The order of the low levels of He₄H₂⁸⁺ (line, R = 1.25 bohr)

Two electrons move in the continuum around fixed nuclei: He(1), He(2), He(3), H(1), H(2) and He(4) lie on a line in that order, with spacing R, where R = 1.25. In atomic units Ĥ = h₁ + h₂ + 1/r₁₂, with h = −∇²/2 − 2/r_He(1) − 2/r_He(2) − 2/r_He(3) − 1/r_H(1) − 1/r_H(2) − 2/r_He(4). Energies omit the nuclear repulsion, 1/1.25 + 2·2/1.25 + 2·4/1.25 + 3·2/2.5 + 4/2.5 + 2·2/3.75 + 4/3.75 + 2/5 + 4/5 + 4/6.25 ≈ 18.373. The point group is C∞v, of whose rotations about the z axis only multiples of 45° are used to sort the states. Levels are numbered 1¹Σ⁺, 2¹Σ⁺, … in each sector. How much of their order can be proved?

Bounds are rounded outwards (lower ones down, upper ones up). Gaps come from the printed numbers.

The states of h below −2.56 are counted by the eigenvalues above 1 of its Birman–Schwinger kernel. Expanding that in 2310 Sturmians, with a bound on the rest, shows that eigenvalue number 17 is at most 0.979, so there are only 16: 8×σ + 3×π + δ. Gaussian orbitals |i⟩ approximate those, and 2×π + 3×σ more allow for correlation. Bounds on their residuals prove h ≥ Σ eᵢ|i⟩⟨i| − 2.56(1 − P), where P projects on all 23. These are the main ones used below, with their radius about the centre of charge, their mean inverse distance from each kind of centre (which shows where they sit) and their e:

orbital | √⟨r²⟩ | ⟨1/r_He(1)⟩ | ⟨1/r_He(2)⟩ | ⟨1/r_He(3)⟩ | ⟨1/r_H(1)⟩ | ⟨1/r_H(2)⟩ | ⟨1/r_He(4)⟩ | e
1σ | 1.51 | 0.69 | 1.63 | 1.35 | 0.54 | 0.31 | 0.22 | −6.522
2σ | 1.78 | 0.95 | 1.10 | 1.37 | 0.66 | 0.35 | 0.24 | −5.668
3σ | 2.54 | 0.73 | 0.54 | 0.50 | 0.74 | 0.84 | 0.82 | −4.771
4σ | 2.83 | 0.96 | 0.72 | 0.53 | 0.46 | 0.63 | 0.94 | −4.604
5σ | 2.3 | 0.46 | 0.56 | 0.75 | 0.98 | 0.73 | 0.85 | −4.088

Without repulsion a configuration has its bare energy, the sum of its e. A state with an electron outside P is only known to lie above −6.522 − 2.56 = −9.082, a ceiling on every bound from these orbitals. Bazley's projection restores part of the repulsion: by Cauchy–Schwarz, 1/r₁₂ is at least the operator that is (Q r₁₂ Q)⁻¹ on a set Q of configurations and 0 elsewhere, so that replacement lowers every level. Here Q holds all 529 products, and the true Ĥ in the same space gives upper bounds (110 s). Each gap is relative to the level's distance below the one-electron ion at −6.520.

level | leading configuration (uncertified) | its bare energy | lower | upper | gap
1¹Σ⁺ | (1σ)² 94% | −6.522 − 6.522 = −13.044 | −12.100 | −12.040 | 1.1%
1³Σ⁺ | 1σ 2σ 98% | −6.522 − 5.668 = −12.190 | −11.599 | −11.580 | 0.38%
2¹Σ⁺ | 1σ 2σ 83% | −6.522 − 5.668 = −12.190 | −11.218 | −11.133 | 1.8%
2³Σ⁺ | 1σ 3σ 74% | −6.522 − 4.771 = −11.293 | −10.969 | −10.958 | 0.25%
3¹Σ⁺ | 1σ 3σ 65% | −6.522 − 4.771 = −11.293 | −10.953 | −10.931 | 0.50%
4¹Σ⁺ | (2σ)² 55% | −5.668 − 5.668 = −11.336 | −10.651 | −10.583 | 1.7%
3³Σ⁺ | 1σ 4σ 69% | −6.522 − 4.604 = −11.126 | −10.623 | −10.596 | 0.66%
5¹Σ⁺ | (2σ)² 31% | −5.668 − 5.668 = −11.336 | −10.404 | −10.331 | 1.9%
4³Σ⁺ | 1σ 5σ 75% | −6.522 − 4.088 = −10.610 | −10.176 | −10.148 | 0.77%

The same calculation puts every other level at −10.125 or above, so exactly 5·1 + 4·3 = 17 states lie lower, counting each level's spin and spatial degeneracy. The proved order is 1¹Σ⁺ < 1³Σ⁺ < 2¹Σ⁺ < 2³Σ⁺ < 3¹Σ⁺ < {4¹Σ⁺, 3³Σ⁺} < 5¹Σ⁺ < 4³Σ⁺, with overlapping enclosures in braces. Repulsion puts 3¹Σ⁺ below 4¹Σ⁺, although 1σ 3σ starts 0.043 above (2σ)².

Separate Temple–Lehmann bounds with correlated Gaussians narrow 1¹Σ⁺ to [−12.048386, −12.047602], 1³Σ⁺ to [−11.5834, −11.58226], 2³Σ⁺ to [−10.9628, −10.9588] and 3³Σ⁺ to [−10.6070, −10.6000].

Where one configuration makes up at least half of both a triplet and a singlet of the same symmetry, the best of these enclosures test Hund's rule. The means are those of the pure configuration in each spin:

configuration | levels | ⟨r₁₂⟩ | ⟨1/r₁₂⟩ | singlet − triplet | lower level
1σ 2σ | 1³Σ⁺, 2¹Σ⁺ | 1.84, 1.13 | 0.629, 1.22 | [0.36426, 0.4504] | triplet
1σ 3σ | 2³Σ⁺, 3¹Σ⁺ | 2.95, 2.89 | 0.431, 0.537 | [0.0058, 0.0318] | triplet